First hole band in a continuum model of WSe₂/MoSe₂ at 2.5°

Take a moiré period of 7.6 nm and a mass of 0.43 mₑ, rounded so that a wave p = (h, j), in reciprocal vectors 60° apart, costs 81|p|² = 81(h² + hj + j²) meV. Summing over g = (1, 0), (−1, 1), (0, −1), and with illustrative couplings, one valley's holes see −22 Σ cos(g·r + 15°). K is (1/3, 1/3). With bands E₁(k) ≤ E₂(k) ≤ …, bound the first one's width W and the gap Δ = min E₂ − max E₁.

Bounds not marked as approximate are rounded outwards (lower ones down, upper ones up), scaled squared distances up and margins down. Percentages and bounds on W and Δ come from the printed numbers.

The potential is at least −63.8, so H ≥ 81|p|² − 63.8. Using that on the waves beyond a cutoff, in the Schur complement, gives a lower matrix to set against Ritz's. At Γ and ±K, combine each wave with its turns by 120°, which takes (1, 0) to (−1, 1), and by 240°, weighted by 1, ωᵐ and ω²ᵐ, with ω = exp(2πi/3). H conserves this rotation index m, and the waves with |p|² ≤ 1/3 give these small matrices:

k | m | diagonal entry | lowest level ≤ | with more waves
Γ | 0 | 0 | 0 | [−10.23, −10.22]
Γ | 1 | – | – | [67.47, 67.48]
Γ | 2 | – | – | [67.47, 67.48]
K | 0 | 27 − 22 cos 15° ≈ 5.75 | 5.75 | [−0.36, −0.35]
K | 1 | 27 − 22 cos 135° ≈ 42.56 | 42.56 | [37.25, 37.26]
K | 2 | 27 − 22 cos 255° ≈ 32.694 | 32.70 | [30.40, 30.41]

Time reversal gives −K the levels of K, with m = 1 and 2 exchanged. In the whole zone |k| ≤ 1/√3, and one lower matrix serves for all levels below 67 if the omitted waves lie higher:

waves | omitted waves at least | upper − lower for E₁ and E₂ at the corners
13 | 81(√4 − 1/√3)² − 63.8 ≈ 100 | up to about 5.0
19 | 81(√7 − 1/√3)² − 63.8 ≈ 283 | up to about 0.039
37 | 81(√12 − 1/√3)² − 63.8 ≈ 611 | up to about 4.7×10⁻⁵

The symmetry k → −k, the rotations and a mirror with complex conjugation leave 1/12 of the zone, a triangle with corners Γ = (0, 0), M = (1/2, 0) and K = (1/3, 1/3). Cut it into cells, and let μ ≤ E₁ be the lower matrix's least eigenvalue. For any point c, μ − 81|k − c|² is concave in k, so its least value at the corners bounds the whole cell. With rounded entries, four triangles give E₁ ≥ −10.38:

corners | μ there | c | 81 × squared distance to c | least difference
Γ, (1/4, 0), (1/12, 1/12) | −10.23, −6.80, −9.03 | (0.04, 0) | 0.13, 3.58, 1.01 | −10.38
(1/12, 1/12), (1/4, 0), (1/6, 1/6) | −9.03, −6.80, −5.77 | (1/12, 1/12) | 0, 1.69, 1.69 | −9.03
(1/6, 1/6), M, K | −5.77, −1.74, −0.36 | (0.23, 0.13) | 0.25, 4.44, 5.92 | −6.28
(1/4, 0), M, (1/6, 1/6) | −6.80, −1.74, −5.77 | (0.23, 0.03) | 0.06, 5.33, 1.14 | −7.07

From above, freeze each cell's lowest state at its centre. Its energy is convex in k, so the corners prove E₁ ≤ 3.02, as the worst cell keeps the better bound that the same test gave on a larger cell, from which it was cut:

corners | frozen state's energy there | bound kept from a larger cell
Γ, (1/4, 0), (1/6, 1/6) | −9.39, −6.47, −5.14 | –
(1/6, 1/6), (1/3, 1/12), K | −4.08, −2.75, 3.92 | 3.02 on (1/6, 1/6), M, K
(1/4, 0), M, (1/6, 1/6) | −6.14, 2.19, −4.97 | –
(1/3, 1/12), M, K | −1.90, −0.61, 2.50 | –

E₂ is bounded from below like E₁, after adding to the lower matrix a large multiple of the projector on the centre's lowest state, which has rank one. Conversely, E₁ ≤ −10.22541 at Γ, E₁ ≥ −0.35323 at K and E₂ ≤ 26.98406 at M, so Δ ≤ 27.33729 and W ≥ 9.87218. The slack is the distance to that, as a share of it. Now bisect the worst cell repeatedly, each half keeping its parent's bound if that is better. Here the corner values and distances aren't rounded.

triangles, at most | min E₁ ≥ | max E₁ ≤ | min E₂ ≥ | W ≤ | slack | time
4 | −10.36 | 3.02 | 24.50 | 13.38 | 36% | 88 ms
16 | −10.23 | −0.20 | 26.95 | 10.03 | 1.6% | 0.4 s
64 | −10.22545 | −0.35319 | 26.98403 | 9.87226 | 0.00081% | 1.2 s

So 9.87218 ≤ W ≤ 9.87226 and 27.33722 ≤ Δ ≤ 27.33729 meV. The band is isolated, with Δ/W ≥ 2.7, and has m = 0, 0 and 0 at Γ, K and −K.

As the amplitude varies from its 22 meV, these are the lowest state's m and the least margin by which it lies below the next:

amplitude | Γ | K | −K
2 | 0, by 79 | 0, by 2.4 | 0, by 2.4
6 | 0, by 76 | 0, by 7.7 | 0, by 7.7
20 | 0, by 74 | 0, by 27 | 0, by 27
60 | 0, by 100 | 0, by 85 | 0, by 85